Thermal magnetization of the spin-½ anisotropic XY ferromagnet in a field on the square-kagome lattice at T = 16

The infinite square-kagome lattice has sites A to F in each cell (x,y). The bonds are A–B, A–C, A–D, A–F(0,−1), B–C(1,0), B–E, B–F(0,−1), C–D, C–E(−1,0), D–E, D–F, E–F and their translates, where a bare letter means cell 0. Each site has Pauli matrices X, Y, Z, and H is the sum of −2 XᵢXⱼ − YᵢYⱼ over bonds and −2 Zᵢ over sites. Bound ⟨Z₁⟩, where spin 1 is on A, in any equilibrium state at temperature T = 16 that has all of H's symmetries.

Bounds are rounded outwards (lower ones down, upper ones up), unless marked "about". Gaps come from the printed numbers.

In equilibrium no local operator a can lower the free energy, which gives the energy–entropy balance ⟨a†[H,a]⟩/T ≥ ⟨a†a⟩ ln(⟨a†a⟩/⟨aa†⟩). The right side is convex, and so at least its tangent (1 + t)⟨a†a⟩ − c⟨aa†⟩ whenever c ≥ eᵗ.

Number the nearby sites 2 = B, 3 = C, 4 = D, 5 = F(0,−1), 6 = C(1,0), 7 = E. Then [H, X₁] = 2iZ₁Y₂ + 2iZ₁Y₃ + 2iZ₁Y₄ + 2iZ₁Y₅ − 4iY₁ and [H, Z₁] = 4iY₁X₂ − 2iX₁Y₂ + 4iY₁X₃ − 2iX₁Y₃ + 4iY₁X₄ − 2iX₁Y₄ + 4iY₁X₅ − 2iX₁Y₅, and so on. Symmetry, with complex conjugation, reduces the averages needed below to m₁ = ⟨Z₁⟩, m₂ = ⟨X₁X₂⟩, m₃ = ⟨Y₁Y₂⟩, m₄ = ⟨Y₁Y₃⟩, m₅ = ⟨X₁X₃⟩, m₆ = ⟨Z₁Z₂⟩, m₇ = ⟨Y₂Y₃⟩, m₈ = ⟨Y₂Y₄⟩, m₉ = ⟨X₂X₃⟩, m₁₀ = ⟨X₂X₄⟩, m₁₁ = ⟨Z₁Y₂Y₃⟩, m₁₂ = ⟨Z₁Y₂Y₄⟩, m₁₃ = ⟨Y₁Z₂Y₅⟩, m₁₄ = ⟨Z₁X₂X₃⟩, m₁₅ = ⟨Z₁X₂X₄⟩ and m₁₆ = ⟨X₁Z₂X₅⟩. Each inequality is scaled to whole numbers.

For a lower bound:
a = X₂ + iY₂ has ⟨a†a⟩ = 2 − 2m₁, ⟨aa†⟩ = 2 + 2m₁ and ⟨a†[H,a]⟩ = −8 + 8m₁ + 8m₂ + 4m₃ + 4m₄ + 8m₅, and with t = 1/8, c = 17/15 gives −29 + 301m₁ + 30m₂ + 15m₃ + 15m₄ + 30m₅ ≥ 0.
a = Z₂ + iX₁Y₂ − iY₁X₂ − Z₁ has ⟨a†a⟩ = 4 + 4m₂ + 4m₃ − 4m₆, ⟨aa†⟩ = 4 − 4m₂ − 4m₃ − 4m₆ and ⟨a†[H,a]⟩ = 24 + 40m₂ + 32m₃ + 24m₄ + 48m₅ − 24m₆ + 8m₇ + 8m₈ + 16m₉ + 16m₁₀, and with t = 1, c = 11/4 gives 9 − 33m₂ − 34m₃ + 3m₄ + 6m₅ − 9m₆ + m₇ + m₈ + 2m₉ + 2m₁₀ ≥ 0.
The positive operator (1 − Y₂Y₅)(1 − Y₁Y₅) gives 1 + m₃ − 2m₄ ≥ 0.
Added with weights 3, 2, 22, these make −47 + 903m₁ + 24m₂ − m₃ + 7m₄ + 102m₅ − 18m₆ + 2m₇ + 2m₈ + 4m₉ + 4m₁₀ ≥ 0. As no m exceeds 1 in size, m₁ ≥ −39/301, about −0.130.

For an upper bound:
a = X₂ − iY₂ + X₁ − iY₁ has ⟨a†a⟩ = 4 + 4m₁ + 2m₂ + 2m₃, ⟨aa†⟩ = 4 − 4m₁ + 2m₂ + 2m₃ and ⟨a†[H,a]⟩ = 16 + 4m₁ + 24m₂ + 16m₃ + 8m₄ + 16m₅ − 12m₆ − 4m₁₁ − 4m₁₂ − 4m₁₃ − 8m₁₄ − 8m₁₅ − 8m₁₆, and with t = 1/2, c = 5/3 gives 20 − 149m₁ + 22m₂ + 16m₃ + 6m₄ + 12m₅ − 9m₆ − 3m₁₁ − 3m₁₂ − 3m₁₃ − 6m₁₄ − 6m₁₅ − 6m₁₆ ≥ 0.
a = X₂ − iY₂ − X₁ + iY₁ has ⟨a†a⟩ = 4 + 4m₁ − 2m₂ − 2m₃, ⟨aa†⟩ = 4 − 4m₁ − 2m₂ − 2m₃ and ⟨a†[H,a]⟩ = 16 + 28m₁ + 8m₂ + 8m₄ + 16m₅ + 12m₆ + 4m₁₁ + 4m₁₂ + 4m₁₃ + 8m₁₄ + 8m₁₅ + 8m₁₆, and with t = 1, c = 11/4 gives 16 − 69m₁ − 4m₂ − 6m₃ + 2m₄ + 4m₅ + 3m₆ + m₁₁ + m₁₂ + m₁₃ + 2m₁₄ + 2m₁₅ + 2m₁₆ ≥ 0.
Added with weights 1, 3, these make 68 − 356m₁ + 10m₂ − 2m₃ + 12m₄ + 24m₅ ≥ 0. As no m exceeds 1 in size, m₁ ≤ 29/89, about 0.326.

Imposing this for every a on k connected sites, at 12 equally spaced t up to ±0.6875, with stationarity and positive density matrices on k + 1 sites, is a semidefinite program. Gaps are relative to the last interval's midpoint, 0.120.
k | shapes of k sites | unknown averages | m₁ ≥ | m₁ ≤ | gap | time
1 | 2 | 8 | −0.155 | 0.326 | 401% | 0.08 s
2 | 2 | 55 | 0.072 | 0.168 | 80% | 0.2 s
3 | 6 | 351 | 0.087 | 0.153 | 55% | 14 s

At k = 3, the range is [−0.937, 0.980] without the balance inequalities, [0.087, 0.256] with only the negative t, [0.080, 0.153] with only the positive t, and [0.085, 0.154] with four t up to ±0.5625. Leaving out stationarity gives [0.085, 0.155]. At other temperatures, with the t spaced to suit, it is [0.029, 0.034] at T = 64, [0.054, 0.070] at T = 32, [0.082, 0.326] at T = 8 and [0.008, 0.539] at T = 4.